Kambe's coupling scheme for a Heisenberg magnet on a graph of five sites and seven bonds

Site i has spin sᵢ and spin vector Sᵢ (ħ = 1). Find the lowest eigenvalue E₀, and the fields h at which the magnetization jumps when −hΣᵢ Sᵢᶻ is added, for
  (a) H = 2S₁·S₂ + 5S₁·S₃ + 3S₁·S₅ + 5S₂·S₃ + 3S₂·S₅ + 3S₃·S₅ + 3S₄·S₅, with all spins 3/2
  (b) H = 5S₁·S₂ − 2S₁·S₃ + 2S₁·S₅ − 2S₂·S₃ + 2S₂·S₅ + 2S₃·S₅ + 2S₄·S₅, with all spins 1
  (c) H = 6S₁·S₂ + S₁·S₃ + 2S₁·S₅ + S₂·S₃ + 2S₂·S₅ + 2S₃·S₅ + 2S₄·S₅, with all spins 1/2
  (d) H = 5S₁·S₂ + 2S₁·S₃ + 2S₁·S₅ + 2S₂·S₃ + 2S₂·S₅ + 2S₃·S₅ + 2S₄·S₅, with all spins 1/2

(a) Let A = S₁ + S₂, B = A + S₃, C = B + S₄, S = C + S₅. Then
  H = 2S₁·S₂ + 5A·S₃ + 3C·S₅ = −(3/2)A² + (5/2)B² − (3/2)C² + (3/2)S² − 45/2.
These squares commute, a group of spin p has the square p(p + 1), and only the triangle rule ties their spins. For each spin of each group, keep the least sum of the terms within it, with the spins of its two parts that reach it:
  For A, spin 0 gives 0; 1 gives −3; 2 gives −9; 3 gives −18
  For B, spin 1/2 from (2, 3/2) gives −9 + 15/8 = −57/8; 3/2 from (3, 3/2) gives −18 + 75/8 = −69/8; 5/2 from (3, 3/2) gives −18 + 175/8 = 31/8; 7/2 from (3, 3/2) gives −18 + 315/8 = 171/8; 9/2 from (3, 3/2) gives −18 + 495/8 = 351/8
  For C, spin 0 from (3/2, 3/2) gives −69/8; 1 from (3/2, 3/2) gives −69/8 − 3 = −93/8; 2 from (3/2, 3/2) gives −69/8 − 9 = −141/8; 3 from (3/2, 3/2) gives −69/8 − 18 = −213/8; 4 from (5/2, 3/2) gives 31/8 − 30 = −209/8; 5 from (7/2, 3/2) gives 171/8 − 45 = −189/8; 6 from (9/2, 3/2) gives 351/8 − 63 = −153/8
  For S, spin 1/2 from (2, 3/2) gives −141/8 + 9/8 = −33/2; 3/2 from (3, 3/2) gives −213/8 + 45/8 = −21; 5/2 from (3, 3/2) gives −213/8 + 105/8 = −27/2; 7/2 from (3, 3/2) gives −213/8 + 189/8 = −3; 9/2 from (3, 3/2) gives −213/8 + 297/8 = 21/2; 11/2 from (4, 3/2) gives −209/8 + 429/8 = 55/2; 13/2 from (5, 3/2) gives −189/8 + 585/8 = 99/2; 15/2 from (6, 3/2) gives −153/8 + 765/8 = 153/2

So E₀ = −21 − 45/2 = −87/2, at total spin 3/2. Minimizing each square separately would give −201/2, 131% too low. The slopes of the lower convex hull of the last line are the fields: the magnetization jumps to 5/2 at h = 15/2, to 7/2 at h = 21/2, to 9/2 at h = 27/2, to 11/2 at h = 17, to 13/2 at h = 22 and to 15/2 at h = 27.

(b) With the same groups,
  H = 5S₁·S₂ − 2A·S₃ + 2C·S₅ = (7/2)A² − B² − C² + S² − 10.
The least partial sums are
  For A, spin 0 gives 0; 1 gives 7; 2 gives 21
  For B, spin 0 from (1, 1) gives 7; 1 from (0, 1) gives −2; 2 from (1, 1) gives 7 − 6 = 1; 3 from (2, 1) gives 21 − 12 = 9
  For C, spin 0 from (1, 1) gives −2; 1 from (1, 1) gives −2 − 2 = −4; 2 from (1, 1) gives −2 − 6 = −8; 3 from (2, 1) gives 1 − 12 = −11; 4 from (3, 1) gives 9 − 20 = −11
  For S, spin 0 from (1, 1) gives −4; 1 from (2, 1) gives −8 + 2 = −6; 2 from (3, 1) gives −11 + 6 = −5; 3 from (3, 1) gives −11 + 12 = 1; 4 from (3, 1) gives −11 + 20 = 9; 5 from (4, 1) gives −11 + 30 = 19

So E₀ = −6 − 10 = −16, at total spin 1. Minimizing each square separately would give −42, 163% too low. The magnetization jumps to 2 at h = 1, to 3 at h = 6, to 4 at h = 8 and to 5 at h = 10.

(c) With the same groups,
  H = 6S₁·S₂ + A·S₃ + 2C·S₅ = (5/2)A² + (1/2)B² − C² + S² − 45/8.
The least partial sums are
  For A, spin 0 gives 0; 1 gives 5
  For B, spin 1/2 from (0, 1/2) gives 3/8; 3/2 from (1, 1/2) gives 5 + 15/8 = 55/8
  For C, spin 0 from (1/2, 1/2) gives 3/8; 1 from (1/2, 1/2) gives 3/8 − 2 = −13/8; 2 from (3/2, 1/2) gives 55/8 − 6 = 7/8
  For S, spin 1/2 from (1, 1/2) gives −13/8 + 3/4 = −7/8; 3/2 from (1, 1/2) gives −13/8 + 15/4 = 17/8; 5/2 from (2, 1/2) gives 7/8 + 35/4 = 77/8

So E₀ = −7/8 − 45/8 = −13/2, at total spin 1/2. Minimizing each square separately would give −21/2, 62% too low. The magnetization jumps to 3/2 at h = 3 and to 5/2 at h = 15/2.

(d) With the same groups,
  H = 5S₁·S₂ + 2A·S₃ + 2C·S₅ = (3/2)A² + B² − C² + S² − 21/4.
The least partial sums are
  For A, spin 0 gives 0; 1 gives 3
  For B, spin 1/2 from (0, 1/2) gives 3/4; 3/2 from (1, 1/2) gives 3 + 15/4 = 27/4
  For C, spin 0 from (1/2, 1/2) gives 3/4; 1 from (1/2, 1/2) gives 3/4 − 2 = −5/4; 2 from (3/2, 1/2) gives 27/4 − 6 = 3/4
  For S, spin 1/2 from (1, 1/2) gives −5/4 + 3/4 = −1/2; 3/2 from (1, 1/2) gives −5/4 + 15/4 = 5/2; 5/2 from (2, 1/2) gives 3/4 + 35/4 = 19/2

So E₀ = −1/2 − 21/4 = −23/4, at total spin 1/2. Minimizing each square separately would give −39/4, 70% too low. The magnetization jumps to 3/2 at h = 3 and to 5/2 at h = 7.